Pairing of 10 active electrons in shells of a circular disc: quasi-spin bounds

Above seven frozen levels, the model keeps four levels at ε = 0, 0.4, 0.6, 2.4 (in model units), with room for Ω = 2, 1, 2, 2 time-reversed pairs. All 10 electrons are paired (seniority 0). With p_j pairs in level j, and S₊ = Σ S_j₊ creating a pair in any state,
H = 0.8 p₂ + 1.2 p₃ + 4.8 p₄ − G S₊S₋, G = 0.15.
Bound the lowest energy E in this sector.

Bounds are rounded outwards (lower ones down, upper ones up), and the terms that go into them to the safe side. Gaps come from the printed numbers, unless stated otherwise.

The levels are quasi-spins 1, 1/2, 1, 1, with S_j₊S_j₋ = p_j(Ω_j − p_j + 1). The Fermi sea p = (2, 1, 2, 0) gives E ≤ 3.2 − 0.15·(2·1 + 1·1 + 2·1) = 2.45. The total quasi-spin is ≤ 7/2, so its Casimir gives S₊S₋ ≤ 5·3 = 15 and E ≥ 3.2 − 0.15·15 = 0.95. The state φ that attains 15 fills each level to 5/7, and has energy (5/7)·12.8 − 2.25 ≤ 6.8929.

Barta. No off-diagonal element of H is positive, so E is at least the least local energy Hψ/ψ of any ψ > 0. With the amplitude Π x_j^p_j on each placement of the 5 pairs, Hψ/ψ = Σ 2ε_j p_j − G[5 + (Σ p_j/x_j)(Σ (Ω_j − p_j) x_j)]. For x = 1, 0.845, 0.767, 0.0699, the five lowest of the 9 fillings p and the highest are
(2, 1, 2, 0): 3.2 − 0.15·(5 + 5.791·0.1398) ≥ 2.3285
(0, 1, 2, 2): 12.8 − 0.15·(5 + 32.4033·2) ≥ 2.3290
(2, 0, 1, 2): 10.8 − 0.15·(5 + 31.91609·1.612) ≥ 2.3326
(1, 0, 2, 2): 12 − 0.15·(5 + 32.21987·1.845) ≥ 2.3331
(2, 1, 0, 2): 10.4 − 0.15·(5 + 31.79574·1.534) ≥ 2.3338
(1, 1, 2, 1): 8 − 0.15·(5 + 19.09715·1.0699) ≥ 4.1851
So E ≥ 2.3285.

Two-level pieces. Write H as a sum of three pieces, each with one step of the spectrum and a share of G, so that E is at least the sum of their minima. With q pairs above level k, a piece is tridiagonal in q, for two quasi-spins that Perron–Frobenius makes maximal.
k | piece | quasi-spins | q | lowest ≥
1 | 0.8 q − 0.000015 S₊S₋ | 1, 5/2 | 3 to 5 | 2.39983
2 | 0.4 q − 0.000015 S₊S₋ | 3/2, 2 | 2 to 4 | 0.79986
3 | 3.6 q − 0.14997 S₊S₋ | 5/2, 1 | 0 to 2 | −0.82817
Piece 1 has diagonal (2.399835, 3.19985, 3.999925) and off-diagonal −0.000015·(4, √10). Shifted by −2.39983, its pivots are 5.00×10⁻⁶, 0.799, 1.6 > 0.
Piece 2 has diagonal (0.799865, 1.19985, 1.599895) and off-diagonal −0.000015·(√18, 4). Shifted by −0.79986, its pivots are 5.00×10⁻⁶, 0.399, 0.80 > 0.
Piece 3 has diagonal (−0.74985, 2.1003, 5.55033) and off-diagonal −0.14997·(√10, 4). Shifted by 0.82817, its pivots are 0.0783, 0.0568, 0.042 > 0.
Summing all three, E ≥ 2.3715.

Pair vibrations (RPA). Close the lowest three levels, with five pairs and energy 3.2. Let b = S_j₋/√Ω_j above and S_j₊/√Ω_j below. Then b†b is at most the number of excitations and [b, b†] ≤ 1, so Bogoliubov's sum of squares for true bosons, if stable, still bounds H from below. The modes solve
2/z + 1/(z − 0.8) + 2/(z − 1.2) + 2/(4.8 − z) = 1/0.15.
At z = 1.72883 the left side is at most 1.15686 + 1.07663 + 3.78194 + 0.65122 < 1/0.15, so this chemical potential is stable, and the roots below that are ≤ 0.20188, 0.89537 and 1.72883. Their shifts from the closed levels give the zero-point energy, so E ≥ 3.2 − (0.20188 − 0) − (0.89537 − 0.8) − (1.72883 − 1.2) ≥ 2.3739.

Cauchy–Schwarz. Here the hole ordering S₊S₋ = S₋S₊ + 3 does better. With weights w = 0.0625, 0.0375, 0.083333, 0.816667 of sum 1, S₋S₊ ≤ Σ S_j₋S_j₊/w_j, so H ≥ Σ f_j(p_j) − 0.45 with convex f_j:
f₁ = −(0.15/0.0625)(p + 1)(2 − p), increments 0, 4.80000
f₂ = 0.8 p − (0.15/0.0375)(p + 1)(1 − p), increments 4.80000
f₃ = 1.2 p − (0.15/0.083333)(p + 1)(2 − p), increments 1.20000, 4.80001
f₄ = 4.8 p − (0.15/0.816667)(p + 1)(2 − p), increments 4.80000, 5.16735
The 5 smallest increments end at 4.80000 (next: 4.80001) and give p = (2, 1, 1, 1), so E ≥ 0 + 0.8 − 2.400015 + 4.432653 − 0.45 ≥ 2.382638.

The projected BCS state (S₁₊ + 0.83 S₂₊ + 0.75 S₃₊ + 0.038 S₄₊)⁵|0⟩/5! has a squared norm of about 0.222, the t⁵ coefficient of (1 + t)² (1 + 0.6889 t) (1 + 0.5625 t)² (1 + 0.001444 t)². It has ⟨p⟩ ≈ 1.99, 0.996, 1.99, 0.0199 and, from unrounded values, Σ 2ε_j⟨p_j⟩ ≤ 3.2801617 and ⟨S₊S₋⟩ ≥ 5.9795689, so E ≤ 3.2801617 − 0.15·5.9795689 ≤ 2.383227. Barta's least and greatest local energies Hψ/ψ for a converged ψ > 0 (9 components, 10 ms) give 2.383028 ≤ E ≤ 2.383029, with ⟨p⟩ ≈ 1.99, 0.996, 1.99, 0.0201. That upper bound is a gain of 0.066971 on the sea, of which this projected state misses 0.30%.

The column G = 0.15 gives the gap from each lower bound above to 2.383029, as a share of that gain. The other two use their own gains, and retuned, unrounded bounds.
method | G = 0.0375 | G = 0.15 | G = 0.6 | time
Casimir | 10311% | 2140% | 234% | <1 ms
Barta | 96% | 81% | 19% | 30 ms
two-level pieces | 15% | 17% | 13% | 40 ms
bosons | 2.1% | 14% | 86% | 50 ms
Cauchy–Schwarz | 0.023% | 0.58% | 50% | 60 ms